The order of the low levels of LiHeH₂⁵⁺ (square, R = 1.25 bohr)

Two electrons move in the continuum around fixed nuclei: Li, H(1), He and H(2) go round a square of side R, where R = 1.25. In atomic units Ĥ = h₁ + h₂ + 1/r₁₂, with h = −∇²/2 − 3/r_Li − 1/r_H(1) − 2/r_He − 1/r_H(2). Energies omit the nuclear repulsion, 2·2/1.25 + 2·3/1.25 + 1/1.7678 + 6/1.7678 ≈ 11.960. The point group is C2v, with Li at (0, 0, 0.76), H(1) at (0, 0.88, −0.13), He at (0, 0, −1.01) and H(2) at (0, −0.88, −0.13). Levels are numbered 1¹A₁, 2¹A₁, … in each sector. How much of their order can be proved?

Bounds are rounded outwards (lower ones down, upper ones up). Gaps come from the printed numbers.

The states of h below −1.13 are counted by the eigenvalues above 1 of its Birman–Schwinger kernel. Expanding that in 2024 Sturmians, with a bound on the rest, shows that eigenvalue number 30 is at most 0.983, so there are only 29: 12×a₁ + 7×b₂ + 7×b₁ + 3×a₂. Gaussian orbitals |i⟩ approximate those, and 5×a₁ + 2×b₂ + 2×b₁ + a₂ more allow for correlation. Bounds on their residuals prove h ≥ Σ eᵢ|i⟩⟨i| − 1.13(1 − P), where P projects on all 39. These are the main ones used below, with their radius about the centre of charge, their mean inverse distance from each kind of centre (which shows where they sit) and their e:

orbital | √⟨r²⟩ | ⟨1/r_Li⟩ | ⟨1/r_H(1)⟩ | ⟨1/r_He⟩ | e
1a₁ | 0.887 | 2.88 | 0.85 | 0.62 | −7.316
2a₁ | 1.10 | 0.86 | 0.91 | 1.86 | −5.420
1b₂ | 1.25 | 0.85 | 1.14 | 0.73 | −4.117
1b₁ | 1.37 | 0.87 | 0.73 | 0.67 | −3.541
3a₁ | 1.3 | 0.96 | 0.94 | 1.24 | −3.540
4a₁ | 1.9 | 0.85 | 0.60 | 0.50 | −2.955
2b₂ | 1.7 | 0.74 | 0.69 | 0.68 | −2.683

Without repulsion a configuration has its bare energy, the sum of its e. A state with an electron outside P is only known to lie above −7.316 − 1.13 = −8.446, a ceiling on every bound from these orbitals. Bazley's projection restores part of the repulsion: by Cauchy–Schwarz, 1/r₁₂ is at least the operator that is (Q r₁₂ Q)⁻¹ on a set Q of configurations and 0 elsewhere, so that replacement lowers every level. Here Q holds all 1521 products, and the true Ĥ in the same space gives upper bounds (38 s). Each gap is relative to the level's distance below the one-electron ion at −7.313.

level | leading configuration (uncertified) | its bare energy | lower | upper | gap
1¹A₁ | (1a₁)² 91% | −7.316 − 7.316 = −14.632 | −13.147 | −13.029 | 2.1%
1³A₁ | 1a₁ 2a₁ 99% | −7.316 − 5.420 = −12.736 | −12.082 | −12.070 | 0.25%
2¹A₁ | 1a₁ 2a₁ 90% | −7.316 − 5.420 = −12.736 | −11.899 | −11.840 | 1.3%
1³B₂ | 1a₁ 1b₂ 98% | −7.316 − 4.117 = −11.433 | −10.704 | −10.675 | 0.86%
1¹B₂ | 1a₁ 1b₂ 96% | −7.316 − 4.117 = −11.433 | −10.623 | −10.568 | 1.7%
2³A₁ | 1a₁ 3a₁ 98% | −7.316 − 3.540 = −10.856 | −10.150 | −10.124 | 0.92%
1³B₁ | 1a₁ 1b₁ 97% | −7.316 − 3.541 = −10.857 | −10.135 | −10.119 | 0.57%
1¹B₁ | 1a₁ 1b₁ 93% | −7.316 − 3.541 = −10.857 | −10.062 | −10.031 | 1.1%
3¹A₁ | 1a₁ 3a₁ 85% | −7.316 − 3.540 = −10.856 | −10.033 | −9.960 | 2.8%
4¹A₁ | (2a₁)² 88% | −5.420 − 5.420 = −10.840 | −9.774 | −9.699 | 3.1%
3³A₁ | 1a₁ 4a₁ 93% | −7.316 − 2.955 = −10.271 | −9.632 | −9.614 | 0.78%
5¹A₁ | 1a₁ 4a₁ 84% | −7.316 − 2.955 = −10.271 | −9.568 | −9.531 | 1.7%
2³B₂ | 1a₁ 2b₂ 95% | −7.316 − 2.683 = −9.999 | −9.379 | −9.358 | 1.0%
2¹B₂ | 1a₁ 2b₂ 91% | −7.316 − 2.683 = −9.999 | −9.341 | −9.302 | 2.0%

The same calculation puts every other level at −9.252 or above, so exactly 8·1 + 6·3 = 26 states lie lower, counting each level's spin and spatial degeneracy. The proved order is 1¹A₁ < 1³A₁ < 2¹A₁ < 1³B₂ < 1¹B₂ < {2³A₁, 1³B₁} < {1¹B₁, 3¹A₁} < 4¹A₁ < 3³A₁ < 5¹A₁ < 2³B₂ < 2¹B₂, with overlapping enclosures in braces.

Separate Temple–Lehmann bounds with correlated Gaussians narrow 1¹A₁ to [−13.0378867, −13.0378060], 1³A₁ to [−12.0714182, −12.0713576] and 1³B₂ to [−10.677922, −10.677755].

Where one configuration makes up at least half of both a triplet and a singlet of the same symmetry, the best of these enclosures test Hund's rule. The means are those of the pure configuration in each spin:

configuration | levels | ⟨r₁₂⟩ | ⟨1/r₁₂⟩ | singlet − triplet | lower level
1a₁ 2a₁ | 1³A₁, 2¹A₁ | 1.65, 1.50 | 0.677, 0.892 | [0.1723576, 0.2314182] | triplet
1a₁ 1b₂ | 1³B₂, 1¹B₂ | 1.48, 1.35 | 0.777, 0.927 | [0.054755, 0.109922] | triplet
1a₁ 3a₁ | 2³A₁, 3¹A₁ | 1.60, 1.53 | 0.745, 0.943 | [0.091, 0.190] | triplet
1a₁ 1b₁ | 1³B₁, 1¹B₁ | 1.51, 1.40 | 0.775, 0.919 | [0.057, 0.104] | triplet
1a₁ 4a₁ | 3³A₁, 5¹A₁ | 1.72, 1.66 | 0.697, 0.841 | [0.046, 0.101] | triplet
1a₁ 2b₂ | 2³B₂, 2¹B₂ | 1.80, 1.76 | 0.671, 0.756 | [0.017, 0.077] | triplet